Confining the equilibrium size of ¹A₁ in two electrons on five charges 1/2 (zigzag)

Two electrons move in the continuum around fixed point charges: X(1), X(2), X(3), X(4) and X(5) form a planar zigzag with bonds R and angles of 120°. In atomic units Ĥ = h₁ + h₂ + 1/r₁₂ + C/R, with h = −∇²/2 − (1/2)/r_X(1) − (1/2)/r_X(2) − (1/2)/r_X(3) − (1/2)/r_X(4) − (1/2)/r_X(5). Here C/R is the centres' exact repulsion, so C is 4·(1/4)/1 + 3·(1/4)/1.732 + 2·(1/4)/2.646 + (1/4)/3.464 ≈ 1.694. The point group is C2v, with X(1) at (0, −1.73, −0.20)R, X(2) at (0, −0.87, 0.30)R and X(3) at (0, 0, −0.20)R and the others placed by symmetry. E(R) is the lowest level in ¹A₁ (totally symmetric). Where is its minimum, with the shape held fixed?

Bounds are rounded outwards (lower ones down, upper ones up), C is rounded down in the bound for small R, and each chord's constant term comes from its rounded slope. Gaps and percentages come from the printed numbers, and the gaps are rounded up.

At each size, h is replaced by certified lower bounds on its levels, and 1/r₁₂ by the smaller (Q r₁₂ Q)⁻¹ on a set Q of orbital pairs. That is Bazley's lower bound on E, and it also gives a ρ below the next level. A normalized ψ of K correlated Gaussians gives the upper bound λ, with residual r = (Ĥ − λ)ψ. For a shift c that makes Ĥ + c positive, (Ĥ − E)(Ĥ − ρ)/(Ĥ + c) ≥ 0. This weighted form of Temple's inequality puts E within the gap μ(ρ + c)/(ρ − λ) of λ, for a certified μ ≥ ⟨r|(Ĥ + c)⁻¹|r⟩, rounded up far enough to cover the rounding of λ. An uncertified scan with a small basis locates the well and guides the choice of sizes. At R = 1.79, where ρ = −0.242 and c = 1.684:

K | λ | weighted gap
8 | −0.5412 | 0.0107·1.442/0.2992 ≤ 0.0516
16 | −0.5447 | 0.00287·1.442/0.3027 ≤ 0.0137
32 | −0.54567 | 0.000610·1.442/0.30367 ≤ 0.00290
64 | −0.545872 | 9.36×10⁻⁵·1.442/0.303872 ≤ 0.000445
128 | −0.5459025 | 1.19×10⁻⁵·1.442/0.3039025 ≤ 0.0000565
256 | −0.54590631 | 1.76×10⁻⁶·1.442/0.30390631 ≤ 0.00000836

The well's lowest upper bound is U = −0.54590631, at R = 1.79. Other sizes, each with its own c, can do with fewer Gaussians where they lie well above that:

R | Bazley | ρ | K | λ | weighted gap | best lower bound L | seconds
0.5 | 0.3738 | 1.206 | 8 | 0.4081 | 0.0104·3.918/0.7979 ≤ 0.0511 | 0.3738 | 7.5
1.2 | −0.5091 | −0.048 | 32 | −0.49395 | 0.000513·1.951/0.44595 ≤ 0.00225 | −0.49620 | 9.2
1.63 | −0.5534 | −0.206 | 128 | −0.5435328 | 1.05×10⁻⁵·1.545/0.3375328 ≤ 0.0000481 | −0.5435809 | 25
1.75 | −0.5545 | −0.232 | 256 | −0.54575663 | 1.59×10⁻⁶·1.47/0.31375663 ≤ 0.00000745 | −0.54576408 | 79
1.78 | −0.5547 | −0.241 | 256 | −0.54589278 | 1.68×10⁻⁶·1.458/0.30489278 ≤ 0.00000804 | −0.54590082 | 69
1.79 | −0.5542 | −0.242 | 256 | −0.54590631 | 1.76×10⁻⁶·1.442/0.30390631 ≤ 0.00000836 | −0.54591467 | 73
1.809 | −0.5543 | −0.247 | 256 | −0.54589063 | 1.64×10⁻⁶·1.427/0.29889063 ≤ 0.00000783 | −0.54589846 | 66
1.845 | −0.5535 | −0.255 | 256 | −0.54572073 | 1.63×10⁻⁶·1.417/0.29072073 ≤ 0.00000795 | −0.54572868 | 73
2 | −0.5491 | −0.282 | 128 | −0.5432567 | 1.24×10⁻⁵·1.321/0.2612567 ≤ 0.0000627 | −0.5433194 | 25
2.7 | −0.5191 | −0.347 | 64 | −0.515486 | 0.000114·1.096/0.168486 ≤ 0.000742 | −0.516228 | 12
5.5 | −0.4049 | −0.340 | 8 | −0.3988 | 0.00789·0.772/0.0588 ≤ 0.1036 | −0.4049 | 6.8
12 | −0.3111 | −0.298 | 8 | −0.3079 | 0.000885·1.071/0.0099 ≤ 0.0958 | −0.3111 | 14

Scaling lengths by R turns R²Ĥ into a kinetic energy plus R times a fixed potential, so R²E is concave and lies above its chords. Between sizes a and b, R²(E − U) is therefore at least its own chord less |U|(R − a)(b − R). Give each size with L > U the reach w = R√((L − U)/|U|), rounded down. By Cauchy–Schwarz, E stays above U between two sizes whose reaches add up to more than the step between them:

R | L − U | w | w + next w, against the step
0.5 | 0.91970631 | 0.648 | 1.01 > 0.7
1.2 | 0.04970631 | 0.362 | 0.468 > 0.43
1.63 | 0.00232541 | 0.106 | 0.1342 > 0.12
1.75 | 0.00014223 | 0.0282 | 0.03384 > 0.03
1.78 | 0.00000549 | 0.00564 | —
1.79 | −0.00000836 | no reach | —
1.809 | 0.00000785 | 0.00685 | 0.04005 > 0.036
1.845 | 0.00017763 | 0.0332 | 0.1702 > 0.155
2 | 0.00258691 | 0.137 | 0.766 > 0.7
2.7 | 0.02967831 | 0.629 | 3.419 > 2.8
5.5 | 0.14100631 | 2.79 | 10.66 > 6.5
12 | 0.23480631 | 7.87 | —

For small R, uniting the centres and dropping the electrons' repulsion (1s², charge 5/2) gives E ≥ −6.25 + 1.6941/R, which is at least 2.22 up to R = 0.2. Its reach there is 0.45, and 1.098 > 0.3 joins it to R = 0.5. For large R, the lowest level of h is above −0.2582 at R = 12 and never falls on stretching (Lieb and Simon), so from there on E ≥ −0.5164 > U. Over all R, then, E is lowest between R = 1.78 and 1.809 (±0.81%). The chords there, rounded down to R²E ≥ 1.74724826 − 1.95330361R and 1.76273418 − 1.96195496R, keep E above −0.5459149 and −0.5459229, so that minimum is in [−0.5459229, −0.54590631]. The minimum is between 0.29590631 and 0.2959229 below separated centres with one 1s electron on a charge 1/2 and one 1s electron on another charge 1/2 (−1/8 − 1/8 = −0.25), a depth known to ±0.0028%. Other ways of breaking up, or of changing shape, may lie lower. Bazley's bounds alone first exceed U at R = 1.2 and 2.7, going outwards.